Ground-state phase diagram of the hard-core lattice gas on the rectangular lattice

The infinite rectangular lattice consists of the integer points (x, y), with metric R² = x² + 2y². Each site has an occupation n = 0 or 1, and H = Σ V nᵢnⱼ − Σ μ nᵢ, counting each pair once, with couplings labelled by symmetry class. No two particles may form a pair of class 1, 2 or 3.

class | R² | example | pairs per site
1 | 1 | (0,0) to (1,0) | 1
2 | 2 | (0,0) to (0,1) | 1
3 | 3 | (0,0) to (1,1) | 2
4 | 4 | (0,0) to (2,0) | 1
5 | 6 | (0,0) to (2,1) | 2
6 | 8 | (0,0) to (0,2) | 1

Bound the ground-state energy per site, E₀, for all real V₄, V₅, V₆ and μ.

With spatial averages θ = ⟨n⟩ and P = ⟨nᵢnⱼ⟩, the energy per site is E = −μθ + V₄P₄ + 2V₅P₅ + V₆P₆. An inequality that holds in every state of a small cluster can be averaged over all the cluster's symmetry images. That makes it a linear constraint on these moments in any configuration, periodic or not. Below, a, b, c, … are the values on a cluster's sites, in order, and brackets give the classes of their pairs.

On the pair a (0,0), b (0,2) [in class 6], L₁ = ⟨b(1−a)⟩ = θ − P₆ ≥ 0.
On the right triangle a (0,0), b (2,0), c (0,1) [ac excluded; ab in class 4; bc in 5], the integer N = a−b+c has ⟨N⟩ = θ and ⟨N²⟩ = 3θ − 2P₄ − 2P₅, so N(N−1) ≥ 0 gives L₂ = θ − P₄ − P₅ ≥ 0.
On a (0,−1), b (0,0), c (2,0), d (0,1) [ab, bd excluded; bc in 4; ac, cd in 5; ad in 6], N = a+b−c+d has ⟨N⟩ = 2θ and ⟨N²⟩ = 4θ − 2P₄ − 4P₅ + 2P₆, so N(N−1) ≥ 0 gives L₃ = θ − P₄ − 2P₅ + P₆ ≥ 0.
On a (0,0), b (1,0), c (2,0), d (0,1), e (1,1), f (2,1) [ab, ad, ae, bc, bd, be, bf, ce, cf, de, ef excluded; ac, df in 4; af, cd in 5], N = a+b+c+d+e+f has ⟨N⟩ = 6θ and ⟨N²⟩ = 6θ + 4P₄ + 4P₅, so (N−1)(N−2) ≥ 0 gives L₄ = 1 − 6θ + 2P₄ + 2P₅ ≥ 0.

These, with the obvious P₄ ≥ 0, P₅ ≥ 0 and P₆ ≥ 0, enclose a polytope with 7 vertices. As E is linear, its least value at a vertex bounds E₀ from below.

vertex | k with Lₖ = 0 | θ | P₄ | P₅ | P₆ | E
I | 1, 2, 3 | 0 | 0 | 0 | 0 | 0
II | 1, 2, 4 | 1/4 | 1/4 | 0 | 1/4 | (V₄ + V₆ − μ)/4
III | 2, 3, 4 | 1/4 | 1/4 | 0 | 0 | (V₄ − μ)/4
IV | 1, 2, 3, 4 | 1/4 | 0 | 1/4 | 1/4 | (2V₅ + V₆ − μ)/4
V | 3, 4 | 1/5 | 0 | 1/10 | 0 | (V₅ − μ)/5
VI | 1, 4 | 1/6 | 0 | 0 | 1/6 | (V₆ − μ)/6
VII | 4 | 1/6 | 0 | 0 | 0 | −μ/6

Periodic structures realize these:
I: the empty lattice.
II: particles only at (0,0), with periods (2,0), (0,2) (4-site cell).
III: particles only where 2x + y ≡ 0 mod 4 (4-site cell).
IV: particles only where x + 2y ≡ 0 mod 4 (4-site cell).
V: particles only where 2x − y ≡ 0 mod 5 (5-site cell).
VI: particles only where 2x + 3y ≡ 0 mod 6 (6-site cell).
VII: particles only where 2x − y ≡ 0 mod 6 (6-site cell).

As all 7 are realized, the bound is always exact. A realized vertex is a ground state wherever no adjacent vertex (in brackets) is lower, for example:
V: μ ≥ V₅ (I), 5V₄ ≥ 4V₅ + μ (III), 6V₅ + 5V₆ ≥ μ (IV), μ ≥ 6V₅ (VII).
VI: μ ≥ V₆ (I), 3V₄ + V₆ ≥ μ (II), 6V₅ + V₆ ≥ μ (IV), V₆ ≤ 0 (VII).
VII: μ ≥ 0 (I), 3V₄ ≥ μ (III), 6V₅ ≥ μ (V), V₆ ≥ 0 (VI).

The last table starts from the box in which each moment has its own range, and admits the Lₖ by cluster size. It counts the region's vertices and those that a structure realizes. The searches whose results were kept took 0.02 s, with candidate clusters and inequalities already listed.

inequalities | vertices | realized | relative volume
none | 16 | 1 | 4460
up to 2 sites | 12 | 1 | 2230
up to 3 sites | 7 | 1 | 557
up to 4 sites | 7 | 1 | 465
up to 6 sites | 7 | 7 | 1.00